Relaxation rate of a birth–death process with cooperatively repressed production

A count n = 0, 1, 2, … rises by one at rate b(n) = 0.25n + 50/(n² + 1) (division + cooperatively repressed production) and falls by one at rate d(n) = 0.5n + 4 min(n, 3) (decay + service). Bound the generator's gap Δ, with no cut-off on n.

Bounds are rounded outwards (lower ones down, upper ones up), and the constant B in Hardy's inequality is rounded up. Percentages come from the printed bounds.

For any observable f, the differences f(n+1) − f(n) decay under a tridiagonal matrix whose row n is −d(n), a(n) = b(n) + d(n+1), −b(n+1). Constants drop out, so its lowest level is Δ. A positive trial vector with successive ratios v(n) gives Chen's Barta-type bound Δ ≥ inf κ(n), κ = a(n) − d(n)/v(n−1) − b(n+1)v(n).
With v = 1, κ = (n⁴ + 2n³ + 3n² + 402n + 202)/[4(n² + 1)(n² + 2n + 2)] for n ≥ 3, and runs 29.25, 19.25, 9.25, 157/68, 1.27, 0.822, …. Its infimum is the limit n → ∞, so Δ ≥ 1/4.
With v = 13/7, κ = (6n⁵ + 2041n⁴ + 4076n³ − 9501n² + 40470n + 6658)/[364(n² + 1)(n² + 2n + 2)] for n ≥ 3, and runs 213/28, 641/52, 8.4753, 5.1614, 5.0099, 5.0700, 5.1673, …. Its least value is at n = 4, so Δ ≥ 5.00.

From π(n+1)/π(n) = b(n)/d(n+1), the equilibrium π runs 0.0124, 0.1374, 0.3854, 0.2997, 0.1231, 0.0335, 0.0071, …, with median 2. Hardy's inequality gives Δ ≥ 1/(4B), where B is the largest product of a tail's probability and the resistance Σ1/(πb) between it and the median. From the unrounded π, the largest on each side are 0.150 × 0.288 for n ≤ 1 and 0.165 × 0.827 for n ≥ 4. So Δ ≥ 1/(4 × 0.137) ≥ 1.82.

To force κ ≥ x, take p(n) = b(n+1)v(n) from the pivots p(n) = a(n) − x − b(n)d(n)/p(n−1):
n | b | d | a | p at x = 5.5, rounded down | at 5.6, up
0 | 50 | 0 | 54.5 | 49 | 48.9
1 | 25.25 | 4.5 | 34.25 | 26.4 | 26.4
2 | 10.5 | 9 | 24 | 14.9 | 14.9
3 | 5.75 | 13.5 | 19.75 | 9.04 | 8.95
4 | 67/17 | 14 | 627/34 | 6.83 | 6.68
5 | 165/52 | 14.5 | 945/52 | 5.93 | 5.69
6 | 211/74 | 15 | 679/37 | 5.63 | 5.24
7 | 2.75 | 15.5 | 18.75 | 5.67 | 5.02
8 | 36/13 | 16 | 501/26 | – | 4.85
9 | 469/164 | 16.5 | 3257/164 | – | 4.54
10 | 605/202 | 17 | 2070/101 | – | 3.69
11 | 771/244 | 17.5 | 5163/244 | – | 0.575
12 | 97/29 | 18 | 1267/58 | – | −88.4
As p(7) ≥ 2b(8), continue with v = 2. Then κ(8 + j) − 5.5 ≥ (j⁴ + 34j³ + 335j² + 1082j + 530)/[2(j² + 18j + 82)(j² + 16j + 65)] ≥ 0, so Δ ≥ 5.5. The pivot −88.4 shows that a finite block has a level at or below 5.6, so Δ ≤ 5.6.

The same two tests, with x optimized:
pivots kept | tail v | Δ ≥ | Δ ≤ | width over the best upper bound | seconds
4 | 2 | 5.09 | 10.8 | 103% | 0.09
8 | 2 | 5.525 | 5.90 | 6.8% | 0.1
12 | 13/7 | 5.5506 | 5.592 | 0.75% | 0.1
16 | 16/9 | 5.55294 | 5.5591 | 0.11% | 0.09
20 | 17/10 | 5.55335 | 5.5545 | 0.021% | 0.08
24 | 5/3 | 5.55339 | 5.55362 | 0.0041% | 0.08
28 | 8/5 | 5.55341 | 5.55347 | 0.0011% | 0.09

So 5.55341 ≤ Δ ≤ 5.55347, a width of 0.0011% of the upper bound. Hardy reaches 33% of that bound, and v = 13/7 reaches 90%. The test function n has ⟨b⟩/Var n ≈ 10.5/1.17, about 1.62 times that bound (uncertified).